A donor in a parabolic well and a perpendicular magnetic field

The confinement has ω_z = 0.1, and B = 3 lies along z. In effective atomic units and without spin, H = ½(p + A)² + 0.005z² − 1/r, with A = (−1.5y, 1.5x, 0). Enclose E, the lowest level with L_z = m = −2 and odd parity under z → −z, in the 3D continuum.

Bounds, including intermediate ones, are rounded outwards (lower ones down, upper ones up). Gaps and percentages come from the printed numbers.

In this sector H = H₀ − 1/r with H₀ = ½p² + 1.125ρ² + 0.005z² − 3, where ρ² = x² + y². Its transverse frequency is 1.5. Its spectrum in the sector starts at E₀ = 3·1.5 + 1.5·0.1 − 3 = 1.65.

Dropping the harmonic terms leaves the Coulomb level n = 4, so E ≥ −1/32 − 3. By the diamagnetic inequality in the half-space z > 0, 0.14(p + A)² − 1/r ≥ −0.125/0.28. The rest of H is at least 1.2072, so E ≥ 0.7607. The tangent 1.125ρ² ≥ 2.9915 − 1.98875/ρ² turns |m| = 2 into 0.15 and n into 2.15, so dropping the well in z, E ≥ −0.1167. Giving 0.055p² to the attraction puts its level n = 4 at −0.03125/0.11. Then H₀ − 0.055p² starts at 4.65·√0.89 − 3 ≥ 1.3868. Together, E ≥ 1.1027. From above, the trial function r³ e^(−λr) with nℓ = 4f has ⟨H⟩ = 0.5λ² − 0.25λ − 3 + 16.9125/λ², and λ = 2.5 gives E ≤ 2.206.

To prove E ≥ ε, show that H − ε has no negative eigenvalue. For a share t of the kinetic energy, write H − ε = [t(p² + λ²)/2 − 1/r] + W. The bracket is diagonal in the Sturmians, which are Coulomb functions with the common exponent λ and ⟨1/r⟩ = 1. Its entries are tλn − 1, with n = radial nodes + ℓ + 1, so only the first few are negative. If W ≥ 0, then W ≥ WP(PWP)⁻¹PW for any projector P (Aronszajn), and with P on a few Sturmians that leaves a finite matrix. For one function φ, with w = ⟨s, Wφ⟩ on each Sturmian s, the determinant changes sign, so that one negative eigenvalue is lifted, if ⟨φ, Wφ⟩ + Σw²/(tλn − 1) < 0. Sturmians left out of a table have w = 0.

Take t = 0.089, λ = 2.5 and ε = 1.14. Then H₀ − 0.0445p² starts at 4.65·√0.911 − 3 ≥ 1.4382. That is at least ε + tλ²/2 = 1.418125, so W ≥ 0. For the single Sturmian φ with nℓ = 4f,
  Wφ = [9.11/r − 7.265 + 1.125ρ² + 0.005z²]φ.
The table has each operator's element between s and φ at λ = 1. By scaling, w is their sum with the weights −7.265/2.5 = −2.906, 1.125/2.5³ = 0.072 and 0.005/2.5³ = 0.00032, plus 9.11 for s = φ.
s (nℓ) | overlap | ρ² | z² | w | tλn − 1 | w²/(tλn − 1)
4f | 4 | 60 | 30 | 1.8156 | −0.11 | −29.967
5f | −√2 | −45√2 | −45√2/2 | −0.48253 | 0.1125 | 2.0696
6f | 0 | 30 | 15 | 2.1648 | 0.335 | 13.989
6h | 0 | −12√5 | 12√5 | −1.9234 | 0.335 | 11.043
7f | 0 | −√30 | −√30/2 | −0.39524 | 0.5575 | 0.28021
7h | 0 | 2√15 | −2√15 | 0.55523 | 0.5575 | 0.55297
The last column and ⟨φ, Wφ⟩ = 1.8156 add up to −0.22 < 0. That lifts the bracket's only negative entry, so E ≥ 1.14.

Now P takes all Sturmians with n ≤ N. The upper bound is Rayleigh–Ritz's in the same shells, with its own λ, and both are checked in interval arithmetic.
N | functions | λ | t | lower | upper | gap/binding | seconds, given λ
4 | 1 | 2.7 | 0.08 | 1.16 | 2.21 | 3.0 | 0.009
5 | 2 | 3.5 | 0.056 | 1.17 | 2.05 | 2.5 | 0.009
6 | 4 | 2.8 | 0.068 | 1.216 | 1.63 | 1.2 | 0.009
8 | 9 | 2.8 | 0.064 | 1.246 | 1.45 | 0.58 | 0.009
10 | 16 | 4 | 0.037 | 1.267 | 1.375 | 0.31 | 0.01
13 | 30 | 3 | 0.0524 | 1.290 | 1.333 | 0.12 | 0.01
17 | 56 | 4 | 0.034 | 1.2969 | 1.3080 | 0.032 | 0.01
23 | 110 | 4 | 0.0338 | 1.30020 | 1.30125 | 0.0030 | 0.04
31 | 210 | 4 | 0.03378 | 1.300524 | 1.300560 | 1.0e-4 | 0.2
43 | 420 | 5 | 0.02355 | 1.30053846 | 1.30053872 | 7.4e-7 | 0.9
The binding energy obeys 0.34946128 ≤ E₀ − E ≤ 0.34946154, and relative gaps use its lower end. The earlier lower bounds fall short of the best upper one by 1240% (free atom), 154% (diamagnetic inequality), 406% (tangent), 57% (shared kinetic energy) and 46% (one-function projection).

Keeping only the lowest angular momenta, at N = 31 and the same λ, with t searched afresh:
max ℓ | its weight in ψ at N = 43 (uncertified) | lower | upper
3 | 0.4396 | 1.17 | 1.94
5 | 0.2988 | 1.234 | 1.56
7 | 0.1501 | 1.262 | 1.43
9 | 0.0664 | 1.280 | 1.361
11 | 0.0275 | 1.290 | 1.331

The best Ritz function's moments (uncertified), with the first trial's in brackets, are ⟨1/r⟩ ≈ 0.400 (0.625), ⟨ρ²⟩ ≈ 1.97 (2.40) and ⟨z²⟩ ≈ 7.15 (1.20).

Varying a factor on the confining frequencies:
factor | E₀ | binding at least | at most
0.3 | 1.545 | 0.28136 | 0.28140
0.7 | 1.605 | 0.32383 | 0.32385
1 | 1.65 | 0.34946 | 0.34947
1.4 | 1.71 | 0.37794 | 0.37795

The sector's lowest level of H + gρ² is concave in g, and its slope is the mean ⟨ρ²⟩. So the chords between lower bounds at ±g and E ≤ 1.30053872 enclose that mean.
g | lower at g | lower at −g | mean ≥ | ≤
0.3 | 1.85674275 | 0.66510474 | 1.85 | 2.12
0.03 | 1.35920990 | 1.24108980 | 1.955 | 1.982
0.003 | 1.30643977 | 1.29462732 | 1.9670 | 1.9705
The magnetic moment is −dE/dB = 1 − 0.75⟨ρ²⟩, so it lies between −0.4779 and −0.4752.